An electron around a charged core in a spherical shell with a Neumann wall: local-energy bounds

In effective atomic units, H = −½∇² − 1/r acts in the 3D continuum region 1 < r < 3, with ∂ψ/∂r = 0 at r = 1 and ψ = 0 at r = 3. Bound E, the lowest level with ℓ = 0, from both sides. Levels are counted within that sector.

Bounds, including intermediate ones, are rounded outwards (lower ones down, upper ones up). Gaps and shortfalls come from the printed numbers.

Since −1/r ≥ −1, and the lowest level without it is at least 0.6548, E ≥ −0.3452.

Put r = 1 + 2x and write the radial function as f(x)/r. On 0 < x < 1,
  Hf = [−(1 + 2x)f″ − 8f]/(8 + 16x).
The boundary conditions are f′(0) = 2f(0) and f(1) = 0. If f > 0 inside, E lies between the extremes of the local energy e = Hf/f (Barta). For e to stay finite, f needs f″(1) = 0.

Degree 3 allows:
  f = (1 − x)(2 + 6x − 3x²) = 2 + 4x − 9x² + 3x³,
  f′ = 4 − 18x + 9x²,
  f″ = −18 + 18x,
  (8 + 16x)·Hf = 2 − 14x + 36x² − 24x³,
  e = (1 − 6x + 12x²)/(8 + 40x + 36x² − 24x³).
Expand both polynomials in x^j(1 − x)^(3 − j):
j | numerator | denominator | ratio
0 | 1 | 8 | 0.125
1 | −3 | 64 | −0.047
2 | 3 | 140 | 0.021
3 | 7 | 60 | 0.117
The denominators are positive, so f has no other zero and e is a weighted mean of the ratios. Rows 1 and 0 prove −0.047 ≤ E ≤ 0.125. Subdivision sharpens that to 0.012 ≤ E ≤ 0.125, with e least near x = 0.28.

Degree 8 does better:
  f = (1 − x)(23 + 69x − 26x² − 28x³ + 34x⁴ − 23x⁵ + 10x⁶ − 2x⁷) = 23 + 46x − 95x² − 2x³ + 62x⁴ − 57x⁵ + 33x⁶ − 12x⁷ + 2x⁸,
  f′ = 46 − 190x − 6x² + 248x³ − 285x⁴ + 198x⁵ − 84x⁶ + 16x⁷,
  f″ = −190 − 12x + 744x² − 1140x³ + 990x⁴ − 504x⁵ + 112x⁶,
  (8 + 16x)·Hf = 6 + 24x + 40x² − 332x³ + 794x⁴ − 1020x⁵ + 632x⁶ − 128x⁷ − 16x⁸,
  e = (3 + 15x + 35x² − 131x³ + 266x⁴ − 244x⁵ + 72x⁶ + 8x⁷)/(92 + 460x + 448x² − 320x³ − 88x⁴ + 180x⁵ − 144x⁶ + 72x⁷ − 16x⁸).
Expand both polynomials in x^j(1 − x)^(8 − j):
j | numerator | denominator | ratio
0 | 3 | 92 | 0.03261
1 | 39 | 1196 | 0.03261
2 | 224 | 6244 | 0.03587
3 | 562 | 17180 | 0.03271
4 | 871 | 27572 | 0.03159
5 | 903 | 26840 | 0.03364
6 | 550 | 15624 | 0.03520
7 | 168 | 5016 | 0.03349
8 | 24 | 684 | 0.03509
Rows 4 and 2, rounded outwards, prove 0.03159 ≤ E ≤ 0.03588. Subdivision sharpens that to 0.03260 ≤ E ≤ 0.03509, with e least at x = 0.

The next level in the sector is Δ ≈ 2.62 higher. Polynomials fitted to flatten e about a numerical solution's energy, checked exactly, give:
degree | lower | upper | gap/Δ | seconds
5 | 0.021 | 0.049 | 0.011 | 0.009
7 | 0.0326 | 0.0343 | 6.5e-4 | 0.01
9 | 0.033382 | 0.033477 | 3.6e-5 | 0.01
11 | 0.0334256 | 0.0334319 | 2.4e-6 | 0.02
14 | 0.03342861 | 0.03342873 | 4.6e-8 | 0.02

At E ≈ 0.03343 the eigenfunction's series begins 1 + 2x − 4.13x² − 0.0891x³ + 2.85x⁴ − 3.27x⁵, and f/23 begins 1 + 2x − 4.13x² − 0.0870x³ + 2.70x⁴ − 2.48x⁵. The printed f of degree 8 has ⟨r⟩ ≈ 1.687, against 1.687 for the eigenfunction (both uncertified). Its bounds are 9.5e-4 Δ apart, while its mean energy is only 5.6e-9 Δ above E (from unrounded values). The comparison bound falls short of the best upper bound by 0.14 Δ (potential's minimum).

The sector's lowest level of H + g/r is concave in g, with slope ⟨1/r⟩. Local-energy bounds put it above 0.09632 at g = 0.1, above −0.02964 at g = −0.1 and below 0.03343 at g = 0. The two chords give 0.6289 ≤ ⟨1/r⟩ ≤ 0.6307.